The one-dimensional exponential model of Be⁺

Three electrons on a continuous line repel by w(r) = exp(−r/3), in atomic units. A nucleus of charge 4 attracts each with v(x) = −4 exp(−|x|/3). E is the lowest doublet, and E′ the lowest quartet.

Bounds, including those on v, orbital energies and Onsager's cost, are rounded outwards (lower ones down, upper ones up). Gaps and the percentage recovered come from the printed numbers.

Cutting the line at ±11 with Neumann conditions can only lower E, and v ≥ −0.103 outside. With one, two or three electrons out there, their repulsion dropped and the rest bounded as below, the energy is at least −5.433 − 0.103 = −5.536, −3.106 − 2 × 0.103 = −3.312 or −3 × 0.103 = −0.309. So a lower bound for |x| < 11 holds on the whole line, up to −5.536.

At the nucleus, v(0) = −4. Inside the cuts, orbitals 1 to 5 have energies of at least −3.106, −2.083, −1.518, −1.070, −0.751. Dropping w gives E ≥ −2 × 3.106 − 2.083 = −8.295.

Onsager: w is positive definite, so the three electrons with countercharge 2.2 at 0 have energy ≥ 0, self-terms included. In place of their repulsion, v becomes −1.8 exp(−|x|/3), at a cost of ½(3 + 2.2²)w(0) ≤ 3.920. The new levels inside the cuts give E ≥ −2 × 1.290 − 0.733 − 3.920 = −7.233, recovering 54% of w's effect (about 1.95).

A preliminary trial state gives E ≤ −6.34. Bazley's inequality w ≥ P[P(w + c)⁻¹P]⁻¹P − c holds for any projection P and shift c > 0. If P keeps the orbital products with energy under the cutoff −6.34 + 3c, all others stay at or above −6.34, and a finite matrix gives the bound. Projected singly, the pairs in the orbitals (1,1,2), even or odd under exchange, would trade means for harmonic means:
pair | number | ⟨w⟩ | 1/⟨1/(w + 0.2)⟩ − 0.2
(1,1) even | 1 | 0.788 | 0.764
(1,2) odd | 1.5 | 0.653 − 0.074 ≈ 0.579 | 0.553
(1,2) even | 0.5 | 0.653 + 0.074 ≈ 0.727 | 0.692
First order is about −8.295 + 0.788 + 1.5 × 0.579 + 0.5 × 0.727 ≈ −6.275. The cutoff −5.74 keeps 19 doublets and gives −6.354. The best trial state's main configurations in the first eight orbitals have these uncertified weights.
orbitals | energy | in that matrix's lowest state | in the best trial state
(1,1,2) | −2 × 3.106 − 2.083 = −8.295 | 0.9285 | 0.9257
(1,1,4) | −2 × 3.106 − 1.070 = −7.282 | 0.0520 | 0.0522
(1,2,3) | −3.106 − 2.083 − 1.518 = −6.707 | 0.0191 | 0.0210
(1,2,5) | −3.106 − 2.083 − 0.751 = −5.940 | 0.0002 | 0.0002
all others | – | 0.0002 | 0.0009

Rayleigh–Ritz with walls at ±11 gives upper bounds, and gaps are relative to w's effect, 1.95.
c | cutoff | Neumann states | lower | upper | gap | time
0.2 | −5.74 | 19 | −6.354 | −6.342 | 0.62% | 50 ms
0.5 | −4.84 | 52 | −6.3478 | −6.3436 | 0.22% | 60 ms
1 | −3.34 | 174 | −6.3456 | −6.3440 | 0.082% | 0.12 s
2 | −0.34 | 1007 | −6.34468 | −6.34425 | 0.022% | 0.80 s
At the fixed cutoff −3.34, c = 0.05 gives −6.3478, c = 0.5 gives −6.3462, c = 1 gives −6.3456 and c = 1.1 gives only the omitted states' −3.34 − 3 × 1.1 = −6.64. Altogether −6.34468 ≤ E ≤ −6.34425.

The same method encloses the other state.
state | bound without w (inside the cuts) | main orbitals and weight | lower | upper | minus E
lowest quartet | −6.707 | (1,2,3), 89% | −5.281965 | −5.281929 | [1.062285, 1.062751]

Heavier nuclei give:
nuclear charge | E | E′ − E
5 | [−8.62890, −8.62838] | [1.38774, 1.38843]
6 | [−10.97329, −10.97268] | [1.69188, 1.69272]
8 | [−15.78240, −15.78207] | [2.25307, 2.25352]